Density-matrix bounds for dinitrogen trioxide (N₂O₃) as the N1–N2 bond stretches, (8e, 7o)

The model geometry is planar Cs, with these bond lengths in Å: N1–O1 1.16; N1–N2 1.65; N2–O2 1.18; N2–O3 1.18. Angles: O2–N2–N1 112°, O3–N2–N1 114°, O1–N1–N2 109°. Dihedral: O2–N2–N1–O1 0°. From there N1–N2 is set to r = 1.4, 1.65, 2, 2.4, 2.8, 3.3 and 4.1 Å, the pieces moving rigidly. At each point H is the Coulomb Hamiltonian of 8 electrons in the 7 natural orbitals of a ¹A′ CASSCF/cc-pVDZ solution, with 15 inner orbitals (15 a′) kept full. This finite model is defined by its integrals in double precision, and its lower bounds say nothing about the continuum.

Orbitals at 1.65 Å (Cs labels; main atomic weights):
1 (a″): π(N2–O2, N2–O3); N2 2p 56%, O2 2p 23%
2 (a′): σ(N1–N2); N1 2p 44%, N2 2p 34%
3 (a″): nonbonding π; O3 2p 51%, O2 2p 48%
4 (a″): π(N1–O1); O1 2p 56%, N1 2p 42%
5 (a″): π*(N–O); N2 2p 25%, O3 2p 20%, O2 2p 18%
6 (a″): π*(N1–O1, N1–N2); N1 2p 38%, O1 2p 26%, N2 2p 19%
7 (a′): σ*(N1–N2); N1 2p 44%, N2 2p 25%

E(r) is H's lowest singlet eigenvalue, in millihartree (mEh) from −333.258 hartree. The correlation energy will mean its depth below the restricted Hartree–Fock solution of H that is reached from Φ, the closed-shell determinant of these orbitals with most weight in that state. How do the lower bounds hold up along this path, and do MP2 or coupled cluster fall below them?

Energy bounds are rounded outwards (lower ones down, upper ones up), and MP2, CCSD and CCSD(T) energies towards E. The bounds' gaps, and the percentages that follow, come from the printed numbers, and are rounded up where marked ≤.

⟨H⟩ is linear in the one- and two-electron density matrices (the moments), so its minimum under conditions that every state obeys is a lower bound, here certified in interval arithmetic. The minimizing moments are called the optimum. With annihilators a, occupations n = a†a and their total N, ⟨B†B⟩ ≥ 0 for any linear combination B of monomials aa (D), a†a† (Q) or a†a (G). For aaa (T1) or a†aa (T2), the three-electron terms cancel in ⟨B†B + BB†⟩ ≥ 0. The moments are spin-invariant, and obey the sum rules ⟨X(N − 8)⟩ = ⟨XS_z⟩ = 0 for X = 1 or a†a.

Full CI gives the trial state Ψ (¹A′), which is numerically exact, so the gaps below are the lower bounds' own slack.
r | natural occupations | weight of Φ | correlation energy | E ≤
1.4 Å | 1.99 1.97 1.90 1.88 0.14 0.09 0.03 | 0.87 | 130 | −120.555
1.65 Å | 1.98 1.93 1.90 1.90 0.12 0.09 0.06 | 0.87 | 137 | −139.663
2 Å | 1.98 1.92 1.90 1.79 0.21 0.10 0.09 | 0.81 | 155 | −130.734
2.4 Å | 1.98 1.93 1.90 1.51 0.49 0.10 0.09 | 0.69 | 191 | −121.974
2.8 Å | 1.98 1.93 1.91 1.28 0.72 0.09 0.08 | 0.58 | 228 | −118.611
3.3 Å | 1.98 1.93 1.91 1.12 0.88 0.09 0.08 | 0.51 | 263 | −117.145
4.1 Å | 1.98 1.93 1.91 1.03 0.97 0.09 0.08 | 0.47 | 296 | −116.436

Lower bounds, with each gap as a share of the correlation energy:
r | DQ | DQG | DQG+T1 | DQG+T1+T2
1.4 Å | −485 (280%) | −128.23 (5.9%) | −122.95 (1.8%) | −120.787 (0.18%)
1.65 Å | −761 (454%) | −146.78 (5.2%) | −141.99 (1.7%) | −139.917 (0.19%)
2 Å | −1073 (608%) | −137.77 (4.5%) | −132.92 (1.4%) | −130.927 (0.12%)
2.4 Å | −1253 (592%) | −127.89 (3.1%) | −123.703 (0.91%) | −122.069 (0.050%)
2.8 Å | −1371 (549%) | −123.40 (2.1%) | −119.980 (0.60%) | −118.651 (0.018%)
3.3 Å | −1483 (519%) | −121.37 (1.6%) | −118.146 (0.38%) | −117.157 (0.0046%)
4.1 Å | −1618 (507%) | −120.40 (1.3%) | −117.040 (0.20%) | −116.438 (≤ 0.00068%)
mean seconds | 0.1 | 0.2 | 0.4 | 2.3

Next is the DQG optimum, uncertified. An eigenvalue is the least value of a condition's mean square over B with coefficients of norm 1 (– if above −10⁻⁵).
r | DQG gap | largest difference from Ψ's occupations | T1 eigenvalue | T2 eigenvalue | gap closed by T1
1.4 Å | 7.675 | 0.011 | −0.0066 | −0.012 | 69%
1.65 Å | 7.117 | 0.011 | −0.0091 | −0.014 | 67%
2 Å | 7.036 | 0.016 | −0.017 | −0.026 | 69%
2.4 Å | 5.916 | 0.016 | −0.027 | −0.039 | 71%
2.8 Å | 4.789 | 0.013 | −0.027 | −0.035 | 71%
3.3 Å | 4.225 | 0.014 | −0.027 | −0.034 | 76%
4.1 Å | 3.964 | 0.013 | −0.026 | −0.035 | 85%

At 1.4 Å, where the DQG gap is largest in mEh, Ψ has the leading weights |2222000⟩ 0.874, |2220200⟩ 0.038, |2202110⟩ 0.022 (digits are occupations of that point's natural orbitals, in order). The DQG optimum violates T2, for example on orbitals 2 [σ(N1–N2)], 4 [nonbonding π] and 7 [σ*(N1–N2)]. For B = a†₄↓a₇↑a₂↑ (braces are anticommutators), {B†, B} = n₂↑(1−n₄↓)n₇↑ + (1−n₂↑)n₄↓(1−n₇↑) = n₄↓ − n₂↑n₄↓ + n₂↑n₇↑ − n₄↓n₇↑ has the mean 0.001 in Ψ, but −0.004 in that optimum. Alone, this inequality gives E ≥ −127.90, closing 4.3% of the gap.

That optimum also violates T1, for example on orbitals 2 [σ(N1–N2)], 5 [π*(N–O)] and 7 [σ*(N1–N2)]. For B = a₇↑a₅↑a₂↑, {B†, B} = n₂↑n₅↑n₇↑ + (1−n₂↑)(1−n₅↑)(1−n₇↑) = 1 − n₂↑ − n₅↑ − n₇↑ + n₂↑n₅↑ + n₂↑n₇↑ + n₅↑n₇↑ has the rounded mean 0.000 in Ψ, but −0.004 in that optimum. Alone, this inequality gives E ≥ −127.97, closing 3.4% of the gap.

At 1.65 Å, Ψ has the leading weights |2222000⟩ 0.866, |2022002⟩ 0.027, |2202200⟩ 0.024. The DQG optimum violates T1, for example on orbitals 2 [σ(N1–N2)], 5 [π*(N–O)] and 7 [σ*(N1–N2)]. For B = a₇↑a₅↑a₂↑, {B†, B} = n₂↑n₅↑n₇↑ + (1−n₂↑)(1−n₅↑)(1−n₇↑) = 1 − n₂↑ − n₅↑ − n₇↑ + n₂↑n₅↑ + n₂↑n₇↑ + n₅↑n₇↑ has the rounded mean 0.000 in Ψ, but −0.004 in that optimum. Alone, this inequality gives E ≥ −146.59, closing 2.7% of the gap.

That optimum also violates T2, for example on orbitals 2 [σ(N1–N2)], 3 [nonbonding π] and 7 [σ*(N1–N2)]. For B = a†₃↓a₇↑a₂↑, {B†, B} = n₂↑(1−n₃↓)n₇↑ + (1−n₂↑)n₃↓(1−n₇↑) = n₃↓ − n₂↑n₃↓ + n₂↑n₇↑ − n₃↓n₇↑ has the mean 0.001 in Ψ, but −0.004 in that optimum. Alone, this inequality gives E ≥ −146.61, closing 2.4% of the gap.

At 4.1 Å, Ψ has the leading weights |2222000⟩ 0.470, |2220200⟩ 0.444, |2202020⟩ 0.022. The DQG optimum violates T1, for example on orbitals 3 [π(N1–O1)], 4 [σ(N1–N2)], 5 [σ*(N1–N2)] and 6 [π*(N1–O1)]. Take B₁ = a₆↑a₄↑a₃↑ and B₂ = a₆↑a₅↑a₃↑.
rounded mean of | Ψ | DQG
{B₁†, B₁} = n₃↑n₄↑n₆↑ + (1−n₃↑)(1−n₄↑)(1−n₆↑) = 1 − n₃↑ − n₄↑ − n₆↑ + n₃↑n₄↑ + n₃↑n₆↑ + n₄↑n₆↑ | 0.000 | 0.002
{B₂†, B₂} = n₃↑n₅↑n₆↑ + (1−n₃↑)(1−n₅↑)(1−n₆↑) | 0.000 | −0.002
{B₁†, B₂} = [n₃↑n₆↑ − (1−n₃↑)(1−n₆↑)]a†₄↑a₅↑ = −(1 − n₃↑ − n₆↑)a†₄↑a₅↑ | 0.000 | 0.013
The last column's −0.002 for B₂ is already impossible, and the cross term makes it worse. For B = B₁ − B₂, ⟨B†B + BB†⟩ = 0.002 − 0.002 − 2×0.013 = −0.026, against 0.000 in Ψ. Alone, this 2×2 block, the better of two tried, gives E ≥ −119.32, closing 27% of the gap.

MP2, CCSD (iterated from the CISD amplitudes) and CCSD(T) are floating-point values for the same H, on the restricted Hartree–Fock solution that Φ relaxes to. A value below a lower bound is marked with the first rung that shows it. Unmarked values lie above E.
r | HOMO–LUMO gap (hartree) | MP2 | CCSD | CCSD(T)
1.4 Å | 0.53 | −72.5 | −119.48 | −120.414
1.65 Å | 0.56 | −87.9 | −138.69 | −139.582
2 Å | 0.52 | −65.8 | −130.32 | −130.99 < DQG+T1+T2
2.4 Å | 0.33 | −35.7 | −122.22 < DQG+T1+T2 | −122.78 < DQG+T1+T2
2.8 Å | 0.24 | −18.5 | −119.06 < DQG+T1+T2 | −119.72 < DQG+T1+T2
3.3 Å | 0.19 | −18.0 | −117.60 < DQG+T1+T2 | −118.53 < DQG+T1
4.1 Å | 0.13 | −50.1 | −116.80 < DQG+T1+T2 | −118.17 < DQG+T1
CCSD(T) is below this H's exact energy at 2 Å, 2.4 Å, 2.8 Å, 3.3 Å and 4.1 Å, at 4.1 Å by at least −116.438 − (−118.17) = 1.732 mEh (0.59% of the correlation energy). CCSD is below this H's exact energy at 2.4 Å, 2.8 Å, 3.3 Å and 4.1 Å, at 3.3 Å by at least −117.157 − (−117.60) = 0.443 mEh (0.17% of the correlation energy).

One point's lower bound and another's upper bound enclose E(4.1 Å) − E(1.65 Å), which the trial energies put at 23.227.
conditions | at least | at most | width over that
DQG | −120.40 − (−139.663) = 19.263 | −116.436 − (−146.78) = 30.344 | 48%
DQG+T1 | −117.040 − (−139.663) = 22.623 | −116.436 − (−141.99) = 25.554 | 13%
DQG+T1+T2 | −116.438 − (−139.663) = 23.225 | −116.436 − (−139.917) = 23.481 | 1.1%
DQG proves that 1.65 Å is the lowest of these points in this orbital space, whereas DQ cannot rule out 1.4 Å, 2 Å, 2.4 Å, 2.8 Å, 3.3 Å or 4.1 Å.